Bounds from concavity in the infinite-U Hubbard model on the zigzag ladder at n = 4/5

Spin-½ electrons move on an infinite one-dimensional lattice, and the operators c are projected so that no site is doubly occupied. The bonds are of two types:
  α (first neighbours): j–(j+1), with t = 1
  β (second neighbours): j–(j+2), with t = 0.5
Each site has four bonds.

  H = −Σ_bonds t T_ij,

with T_ij = Σ_σ (c†_iσ c_jσ + h.c.) and n_i = n_i↑ + n_i↓. There are n = 4/5 electrons per site, and e is the ground-state energy per site. Let x = 0.5 be the hopping on the β bonds. What do energy bounds at other values of x prove about w = ⟨∂H/∂x⟩ per site, in any ground state at x = 0.5?

Bounds on e and w are rounded outwards (lower ones down, upper ones up), and a tiny safety margin can shift even round values. Gaps come from the printed numbers.

Here w = −⟨T_ij on β bonds⟩, averaged over equivalent terms. The ground state at x = 0.5 is a trial state at any other x, so e(x) ≤ e(0.5) + (x − 0.5)w. A lower bound at a larger x therefore limits w from below, and one at a smaller x from above.

Lower bounds come from Anderson's argument. In a symmetry-averaged state equivalent terms have equal means, so one cell of H − μ Σ n_i has the same mean as any cluster operator h with the same total coefficient for each type of term. That mean is at least the lowest level of h over all particle numbers. The coefficients are optimized on the sites 0 1 2 3 4, and then on 0 1 2 3 4 5 6 7 8 9, there with T_ij and S_i·S_j allowed on further pairs (S_i the spin at i), in 16 s a point. Upper bounds are from matrix-product states of bond dimension up to 56. The gap between the two is given relative to the energy that the upper bound gains over uncorrelated sites, filled at random. These have energy 0.

At x = 0.5, with sites numbered from 1 as listed, the coefficients on five sites, at μ = 2.64, round to
  h = −0.5(T_12 + T_45)/2 − 0.5(T_23 + T_34)/2 − 0.25(T_13 + T_35)/2 − 0.25 T_24 − 0.66(n_1 + n_5)/2 − 1.32(n_2 + n_4)/2 − 0.66 n_3.
With 0, 1, 2, … electrons the lowest levels are about 0.00, −1.26, −2.08, −2.46, −2.641, −2.640. The proved minimum gives e ≥ −2.6412 + 2.64 × 0.8 = −0.5292.

At x = 1, the coefficients on five sites, at μ = 3.45, round to
  h = −0.5(T_12 + T_45)/2 − 0.5(T_23 + T_34)/2 − 0.5(T_13 + T_35)/2 − 0.5 T_24 − 0.86(n_1 + n_5)/2 − 1.73(n_2 + n_4)/2 − 0.86 n_3.
The levels are about 0.00, −1.67, −2.75, −3.20, −3.453, −3.450. The proved minimum gives e ≥ −3.4529 + 3.45 × 0.8 = −0.6929.

The table's other lower bounds, including all those on 10 sites, come from separate certificates that are not shown. Unless stated otherwise, what follows uses the better lower bound in each row.
x | lower bound, 5 sites | lower bound, 10 sites | upper bound | gap
0 | −0.4001 | −0.3805 | – | –
0.125 | −0.4273 | −0.4005 | – | –
0.25 | −0.4583 | −0.4238 | −0.4132 | 2.6%
0.375 | −0.4925 | −0.4499 | – | –
0.5 | −0.5292 | −0.4784 | −0.4629 | 3.3%
0.75 | −0.6083 | −0.5412 | – | –
1 | −0.6929 | −0.6104 | −0.5844 | 4.4%
1.5 | −0.8721 | −0.7630 | – | –
2 | −1.0617 | −0.9292 | – | –

The chords from x = 0.5 are:
  to 0: w ≤ (−0.4629 + 0.3805)/0.5 ≤ −0.164
  to 0.125: w ≤ (−0.4629 + 0.4005)/0.375 ≤ −0.166
  to 0.25: w ≤ (−0.4629 + 0.4238)/0.25 ≤ −0.156
  to 0.375: w ≤ (−0.4629 + 0.4499)/0.125 ≤ −0.104
  to 0.75: w ≥ (−0.5412 + 0.4629)/0.25 ≥ −0.314
  to 1: w ≥ (−0.6104 + 0.4629)/0.5 ≥ −0.295
  to 1.5: w ≥ (−0.7630 + 0.4629) ≥ −0.301
  to 2: w ≥ (−0.9292 + 0.4629)/1.5 ≥ −0.311
So −0.295 ≤ w ≤ −0.166, from x = 1 and 0.125. The trial state has −0.216 (uncertified). With five sites the range is −0.400 to −0.125. The short chord to 0.75 is not the best, and over so small a step the gap 0.0155 amounts to 0.062 in w.

At x = 0.25 the best chords go to 0.75 and 0: w ≥ (−0.5412 + 0.4132)/0.5 ≥ −0.256 and w ≤ (−0.4132 + 0.3805)/0.25 ≤ −0.130, against −0.180 in the trial state.
At x = 1 the best chords go to 2 and 0.375: w ≥ (−0.9292 + 0.5844) ≥ −0.345 and w ≤ (−0.5844 + 0.4499)/0.625 ≤ −0.215, against −0.266 in the trial state.
These two ranges overlap, so they do not prove that w changes at all. Concavity also fills in the table: e(0.625) is at least the average of −0.4784 and −0.5412, so at least −0.5098, and at most −0.4629 + 0.125 × (−0.166) ≤ −0.4836.